The best order of 7 unequal ions on a ring

7 classical particles move on a circle of radius 1: 3 of kind A (charge q = 1), 2 of kind B (charge q = 3), 1 of kind C (charge q = 4) and 1 of kind D (charge q = 6). A pair at chord distance r adds qq′/r. Find the order in the ground state, and enclose its energy E₀.

Bounds, including the cost of other orders, are rounded outwards (lower ones down, upper ones up), and the closest rival's energy down and its slack up. Percentages come from the printed bounds.

Clusters first. Each pair is best off diametrically opposite, which gives AA 3 × 0.5, AB 6 × 1.5, AC 3 × 2, AD 3 × 3, BB 1 × 4.5, BC 2 × 6, BD 2 × 9, CD 1 × 12. So E₀ ≥ 72. The sum of a triple's three such pair energies has the minimum (certified as below) AAA 1.732 (×1), AAB 3.954 (×6), AAC 5.032 (×3), AAD 7.158 (×3), ABB 8.437 (×3), ABC 10.611 (×6), ABD 14.895 (×6), ACD 18.665 (×3), BBC 19.019 (×1), BBD 25.733 (×1), BCD 30.938 (×2). Each pair lies in 5 triples, and dividing the total by 5 gives E₀ ≥ 80.59. The 35 clusters of 4, divided by 10, give 87.50. The 21 clusters of 5, divided by 10, give 93.44.

In a fixed cyclic order a pair's angle θ stays between 0 and 2π, and with r = 2 sin(θ/2) its energy has a second derivative of at least (1/8)qq′. Under shifts δ with Σqδ = 0, the pairs' Taylor terms ½ × (1/8)qq′(δ − δ′)² add up to (19/16)Σqδ², as Σq = 19. So trial angles with net torques G (per radian) bound their whole order by E ≥ E_trial − Σ (4/19)G²/q. Take ABBACAD at 0, 43.8, 102.5, 145.2, 193.2, 242.9, 301.9 degrees. For each later particle, a row gives the distance, the pair energy and the torque on that particle, each calculated from the angles.
A₁ | 0.746, 4.021579, 5.002 | 1.56, 1.923362, 0.7718 | 1.908, 0.523977, 0.0821 | 1.987, 2.013343, −0.1165 | 1.706, 0.586101, −0.1792 | 0.971, 6.178272, −5.5615
B₂ | 0.98, 9.180989, 8.1635 | 1.548, 1.938385, 0.7933 | 1.929, 6.220469, 0.8509 | 1.972, 1.52108, −0.128 | 1.553, 11.58903, −4.7007
B₃ | 0.728, 4.120153, 5.2702 | 1.423, 8.433919, 4.1658 | 1.882, 1.594251, 0.287 | 1.971, 9.130535, −0.7804
A₄ | 0.813, 4.917187, 5.5221 | 1.506, 0.66402, 0.2901 | 1.959, 3.063102, 0.3158
C₅ | 0.84, 4.759139, 5.1381 | 1.625, 14.76755, 5.296
A₆ | 0.985, 6.092316, 5.3841
particle | G | slack
A₁ | 0.0013 | 3.6×10⁻⁷
B₂ | 0.023 | 3.7×10⁻⁵
B₃ | −0.0073 | 3.7×10⁻⁶
A₄ | 0.0176 | 6.5×10⁻⁵
C₅ | −0.0118 | 7.3×10⁻⁶
A₆ | 0.0239 | 0.00012
D₇ | −0.0467 | 7.7×10⁻⁵
The rows' pair energies sum to 15.246634 + 30.449953 + 23.278858 + 8.644309 + 19.526689 + 6.092316. The minimum for ABBACAD is therefore in [103.23844, 103.23876].

trial for ABBACAD | lower | upper | gap/E₀
equal spacing | 96.6 | 104.1 | 7.3%
equilibrium rounded to 5° | 102.47 | 103.34 | 0.84%
equilibrium rounded to 1° | 103.217 | 103.242 | 0.024%
equilibrium rounded to 0.1° | 103.23844 | 103.23876 | 0.00031%
Measured from the final upper bound, the cluster bounds leave 30%, 22%, 15% and 9.5%.

The closest rival, ABACBAD, taken at 0, 43.6, 86.3, 134.3, 199.7, 243.8, 302, has the torques 0.001, −0.002, 0.005, −0.02, 0.007, −0.012, 0.021, so it can't go below its energy less its slack, 103.2496 − 0.0001 = 103.2495. Certifying all 30 orders (up to rotation and reflection) at their equilibria, in interval arithmetic, took 0.03 s. The table has the lowest 14 and the highest two.
rank | order | spacings, each to the nearest degree | E, at least
1 | ABBACAD | 44, 59, 43, 48, 50, 59, 58 | 103.23871
2 | ABACBAD | 44, 43, 48, 65, 44, 58, 58 | 103.2495
3 | ABABCAD | 43, 42, 42, 65, 50, 59, 58 | 103.2916
4 | AACBBAD | 29, 47, 65, 59, 44, 58, 57 | 103.3069
5 | ABACABD | 44, 43, 48, 48, 43, 77, 58 | 103.3339
6 | AABBCAD | 29, 42, 59, 66, 50, 59, 56 | 103.358
7 | AABCBAD | 29, 42, 65, 66, 44, 58, 56 | 103.361
8 | ABABDAC | 42, 42, 43, 77, 59, 50, 48 | 103.377
9 | AACABBD | 29, 47, 48, 43, 60, 77, 57 | 103.404
10 | AACBABD | 29, 47, 65, 42, 43, 76, 57 | 103.429
11 | AABCABD | 29, 42, 65, 48, 43, 77, 57 | 103.438
12 | AABDABC | 28, 42, 76, 58, 44, 65, 47 | 103.480
13 | AABACBD | 28, 41, 42, 48, 66, 77, 56 | 103.485
14 | ABABACD | 43, 42, 42, 42, 48, 84, 58 | 103.486
29 | AAABBDC | 27, 27, 40, 59, 77, 84, 46 | 103.907
30 | AAABCDB | 27, 26, 40, 65, 85, 76, 41 | 103.983
The first equilibrium's energy is at most 103.23872. So 103.23871 ≤ E₀ ≤ 103.23872, and the ground state is ABBACAD. Any inequivalent order costs at least 0.010 more, about 0.0097% of E₀.